The quadrupole moment Θ_xx of indolizine from energy bounds alone

Indolizine, C₈H₇N, has the SMILES c1ccn2cccc2c1, whose order numbers its heavy atoms. It is held planar, with these (y, z) in Å: C1 (−0.73, −2.09), C2 (0.70, −2.07), C3 (1.37, −0.88), N4 (0.67, 0.31), C5 (1.14, 1.60), C6 (0.04, 2.45), C7 (−1.13, 1.67), C8 (−0.75, 0.33), C9 (−1.43, −0.92). Hydrogens lie on the outer bisectors, with C–H = 1.09 Å. Ĥ is the Coulomb Hamiltonian of 10 π electrons (52 more are frozen) in 8 orbitals: π₁² π₂² π₃² π₄² π₅² of Hartree–Fock (RHF) in 6-31G, and the lowest 3 of the 4 virtual π combinations closest to the STO-3G space. Its rounded integrals define a finite-basis problem, not the continuum one. Energies are in mEh, with totals counted from E(RHF) = −361.302 Eh. The Fock levels are π₁ −605 (45% on N4), π₂ −446, π₃ −411 (20% each on C7 and C9), π₄ −313 (31% on C6), π₅ −254 (24% each on C5 and C7), π₆ 196 (27% each on C3 and C9), π₇ 237 and π₈ 362 (35% on C6). Percentages are uncertified weights of orbitals on atoms and, below, of vectors in excitations i → a of the RHF determinant (only the largest are listed).

ψ is the lowest of 1176 ¹A′ states (in Cs), and A is the quadrupole moment Θ_xx, ½Σq(3x² − r²) over all charges q, about the centre of nuclear charge (in ea₀²). Operators are projected on these states. Enclose ⟨A⟩ in ψ from the concavity of the lowest energy of Ĥ + λA, using a sharp floor under the second level and these trial states, found anew at each λ in fixed orbitals: configuration interaction truncated by excitation rank. Bounds are rounded outwards. Widths are taken from the printed bounds; other table entries, intermediate steps and diagnostics use unrounded values.

As exceptions, the worked example's bounds on ⟨A⟩, its δ, each λ* and ratios quoted in the text come from the printed numbers. The Ritz bound U is rounded up, and Temple's L down.

Shell by shell, RHF gives −52.258 (nuclei and frozen electrons) + 2×1.432 (π₁) + 2×5.953 (π₂) + 2×3.435 (π₃) + 2×5.481 (π₄) + 2×5.011 (π₅) ≈ −9.63. A's spectrum lies between A₋ = −21.2 and A₊ = 16.8. With ψ as a trial state, the lowest ¹A′ level of Ĥ + λ(A + 9.6) obeys E₀(λ) ≤ E₀(0) + λ(⟨A⟩ + 9.6). So ⟨A⟩ is enclosed by a Ritz bound U ≥ E₀(0) and Temple's L = E − σ²/(β − E) ≤ E₀(±λ), where E and σ are a trial state's mean energy and spread. β is the second level (at λ = 0, 44% π₅ → π₆) rounded down, and is proved by an untimed Cholesky factorization after lifting the lowest state. λ is in mEh per ea₀².

CISDT (466 functions) has U = −63.8. At λ = 20, L = −79.88 − 60.380²/(171 + 79.88) ≈ −94.5, so ⟨A⟩ ≥ −9.6 + (−94.5 + 63.8)/20 ≈ −11.2. At λ = −20, L = −85.02 − 62.434²/(141 + 85.02) ≈ −102.3, so ⟨A⟩ ≤ −9.6 + (−63.8 + 102.3)/20 ≈ −7.6.
λ | E | σ | β | L | ⟨A⟩
−100 | −628.9 | 114 | −525 | −753.5 | ≤ −2.7
−50 | −197.5 | 58.3 | 8 | −214.1 | ≤ −6.5
−20 | −85.0 | 62.4 | 141 | −102.3 | ≤ −7.6
−10 | −69.5 | 64.6 | 163 | −87.5 | ≤ −7.2
−5 | −65.5 | 65.0 | 170 | −83.5 | ≤ −5.6
0 | −63.9 | 64.9 | 175 | −81.6 | –
5 | −64.6 | 64.4 | 177 | −81.8 | ≥ −13.2
10 | −67.6 | 63.4 | 177 | −84.0 | ≥ −11.7
20 | −79.9 | 60.4 | 171 | −94.5 | ≥ −11.2
50 | −161.9 | 51.9 | 108 | −171.9 | ≥ −11.8
100 | −417.1 | 60.5 | −131 | −429.9 | ≥ −13.3

Summed over excited states, the uncertified curvature −E₀″(0) is χ = 2×2.18²/455 (22% π₅ → π₈) + 2×1.94²/467 (28% π₂ → π₇) + 2×1.82²/496 (21% π₃ → π₈) + 2×1.41²/530 (18% π₁ → π₆) + … ≈ 0.0914. If the uncertainty δ = U − L(0) = 17.8 and χ stayed constant, ±λ would give a width of 2δ/λ + χλ, which is least, 3.6, at λ* = √(35.6/0.0914) ≈ 20. Of the actual 3.6, rounding aside, about 53% comes from curvature, 39% from the errors of L and the rest from the error of U.

For each trial space, trying round λ in a range set by λ*, the excitation gap and A's spread, and with the width in units of 0.123, the distance from RHF's −9.633 to the uncertified true −9.510:
trial | dimension | ms each | δ | λ* | best λ tried | lower | upper | width
RHF | 1 | <0.1 | 310 | 82 | ±20 | A₋ | 14 | 290
CISD | 136 | 1 | 23 | 22 | ±20 | −11.8 | −6.8 | 41
CISDT | 466 | 11 | 18 | 20 | ±20 | −11.2 | −7.6 | 29
CISDTQ | 901 | 70 | 0.46 | 3.2 | 5, −2 | −9.84 | −9.18 | 5.4
CISDTQ5 | 1126 | 130 | 0.25 | 2.3 | ±2 | −9.73 | −9.29 | 3.6

From CISDT to CISDTQ5, δ shrinks 72-fold and the width 8.2-fold. Every interval contains the RHF value, −9.633, so the direction of the correlation shift is not decided. ⟨A⟩ is negative, as CISD is the first to prove. Of the uncertified shift, 0.123, changes of occupation (chiefly π₄ −0.050, π₅ −0.059, π₆ +0.065, π₇ +0.063 and π₈ +0.044) supply 0.175. The other −0.052 is off-diagonal, A_pq times the density matrix, with its largest terms from π₁–π₄ (2×2.63×(−0.00790) ≈ −0.042), π₃–π₇ (2×2.34×(−0.00519) ≈ −0.024) and π₃–π₅ (2×0.783×(−0.0117) ≈ −0.018).